Testing eight moments of three qubits

X, Y, Z are Pauli matrices. Does any state have these means?
  (a) ⟨X₂X₃⟩ = 0.7, ⟨X₂Z₃⟩ = 0.2, ⟨Y₂Y₃⟩ = −0.4, ⟨Z₂Z₃⟩ = 0, ⟨X₁X₂X₃⟩ = 0.1, ⟨X₁Y₂Y₃⟩ = 0.6, ⟨X₁Z₂X₃⟩ = 0.2, ⟨X₁Z₂Z₃⟩ = −0.9
  (b) ⟨X₂X₃⟩ = 0.8, ⟨X₂Z₃⟩ = −0.1, ⟨Y₂Y₃⟩ = 0.6, ⟨Z₂Z₃⟩ = −1, ⟨X₁X₂X₃⟩ = 0.8, ⟨X₁Y₂Y₃⟩ = 0.7, ⟨X₁Z₂X₃⟩ = 0, ⟨X₁Z₂Z₃⟩ = −0.5
  (c) ⟨X₂X₃⟩ = 0.8, ⟨X₂Z₃⟩ = 0.4, ⟨Y₂Y₃⟩ = 0, ⟨Z₂Z₃⟩ = 0.2, ⟨X₁X₂X₃⟩ = 0, ⟨X₁Y₂Y₃⟩ = 0.8, ⟨X₁Z₂X₃⟩ = 0.4, ⟨X₁Z₂Z₃⟩ = −0.6
  (d) ⟨X₂X₃⟩ = 0.1, ⟨X₂Z₃⟩ = −0.9, ⟨Y₂Y₃⟩ = −0.5, ⟨Z₂Z₃⟩ = 0.5, ⟨X₁X₂X₃⟩ = −0.1, ⟨X₁Y₂Y₃⟩ = 0.4, ⟨X₁Z₂X₃⟩ = −0.5, ⟨X₁Z₂Z₃⟩ = −0.5

(a) For A = x₁·X₂ + x₂·Z₂ + x₃·X₁X₃ + x₄·iY₂Z₃ + x₅·iZ₂Y₃ with real x, every state has ⟨A†A⟩ = xᵀMx ≥ 0. Here Mᵢⱼ is the real part of ⟨Oᵢ†Oⱼ⟩, for the operators O in A:
  M₁₁ = 1; M₁₂ = 0; M₁₃ = ⟨X₁X₂X₃⟩; M₁₄ = −⟨Z₂Z₃⟩; M₁₅ = ⟨Y₂Y₃⟩
  M₂₂ = 1; M₂₃ = ⟨X₁Z₂X₃⟩; M₂₄ = ⟨X₂Z₃⟩; M₂₅ = 0
  M₃₃ = 1; M₃₄ = ⟨X₁Y₂Y₃⟩; M₃₅ = −⟨X₁Z₂Z₃⟩
  M₄₄ = 1; M₄₅ = ⟨X₂X₃⟩
  M₅₅ = 1
With the given numbers, M = [[1, 0, 0.1, 0, −0.4], [0, 1, 0.2, 0.2, 0], [0.1, 0.2, 1, 0.6, 0.9], [0, 0.2, 0.6, 1, 0.7], [−0.4, 0, 0.9, 0.7, 1]]. No principal 2 × 2 minor is negative. Completing squares,
  10xᵀMx = (2/5)(5x₂ + x₃ + x₄)² + (1/10)(10x₁ + x₃ − 4x₅)² + (1/210)(47x₃ + 35x₄ + 42x₅)² + (1/3390)(−67x₃ + 113x₄)² − (3707/1582)x₃².

The squared forms are independent, so a negative coefficient makes xᵀMx negative for some x, and no state has these means. For example, A = X₂ + Z₂ − 2X₁X₃ − iY₂Z₃ + 3iZ₂Y₃ demands 16 − 4⟨X₁X₂X₃⟩ + 2⟨Z₂Z₃⟩ + 6⟨Y₂Y₃⟩ − 4⟨X₁Z₂X₃⟩ − 2⟨X₂Z₃⟩ + 4⟨X₁Y₂Y₃⟩ + 12⟨X₁Z₂Z₃⟩ − 6⟨X₂X₃⟩ ≥ 0, but 16 − 4·0.1 + 6·(−0.4) − 4·0.2 − 2·0.2 + 4·0.6 + 12·(−0.9) − 6·0.7 = −0.6.

(b) With the given numbers, M = [[1, 0, 0.8, 1, 0.6], [0, 1, 0, −0.1, 0], [0.8, 0, 1, 0.7, 0.5], [1, −0.1, 0.7, 1, 0.8], [0.6, 0, 0.5, 0.8, 1]]. Completing squares,
  10xᵀMx = (1/10)(10x₂ − x₄)² + (2/5)(5x₁ + 4x₃ + 5x₄ + 3x₅)² + (1/90)(18x₃ − 5x₄ + x₅)² + (1/2070)(37x₄ + 115x₅)² − (239/230)x₄².

No state has these means: A = 3X₂ − X₁X₃ − 3iY₂Z₃ + iZ₂Y₃ demands 20 − 6⟨X₁X₂X₃⟩ + 18⟨Z₂Z₃⟩ + 6⟨Y₂Y₃⟩ + 6⟨X₁Y₂Y₃⟩ + 2⟨X₁Z₂Z₃⟩ − 6⟨X₂X₃⟩ ≥ 0, but 20 − 6·0.8 + 18·(−1) + 6·0.6 + 6·0.7 + 2·(−0.5) − 6·0.8 = −0.8.

(c) With the given numbers, M = [[1, 0, 0, −0.2, 0], [0, 1, 0.4, 0.4, 0], [0, 0.4, 1, 0.8, 0.6], [−0.2, 0.4, 0.8, 1, 0.8], [0, 0, 0.6, 0.8, 1]]. Completing squares,
  5xᵀMx = (1/5)(5x₁ − x₄)² + (1/5)(5x₂ + 2x₃ + 2x₄)² + (4/25)(4x₃ + 5x₄ + 5x₅)² + (1/25)(−x₃ + 5x₅)² + (8/5)x₃².

No square has a negative coefficient, which proves nothing by itself. But the means are those of |↑↑↑⟩ + |↑↑↓⟩ + |↑↓↑⟩ − |↓↑↑⟩ + |↓↑↓⟩ + |↓↓↑⟩ − 2|↓↓↓⟩ (with Z = 1 on ↑), of squared norm 10.

(d) With the given numbers, M = [[1, 0, −0.1, −0.5, −0.5], [0, 1, −0.5, −0.9, 0], [−0.1, −0.5, 1, 0.4, 0.5], [−0.5, −0.9, 0.4, 1, 0.1], [−0.5, 0, 0.5, 0.1, 1]]. Completing squares,
  10xᵀMx = (1/10)(10x₂ − 5x₃ − 9x₄)² + (1/10)(10x₁ − x₃ − 5x₄ − 5x₅)² + (3/10)(3x₃ − x₄ + 5x₅)² + (1/470)(47x₃ − x₄)² − (212/235)x₄².

No state has these means: A = X₂ + 2Z₂ + 2iY₂Z₃ demands 9 − 4⟨Z₂Z₃⟩ + 8⟨X₂Z₃⟩ ≥ 0, but 9 − 4·0.5 + 8·(−0.9) = −0.2.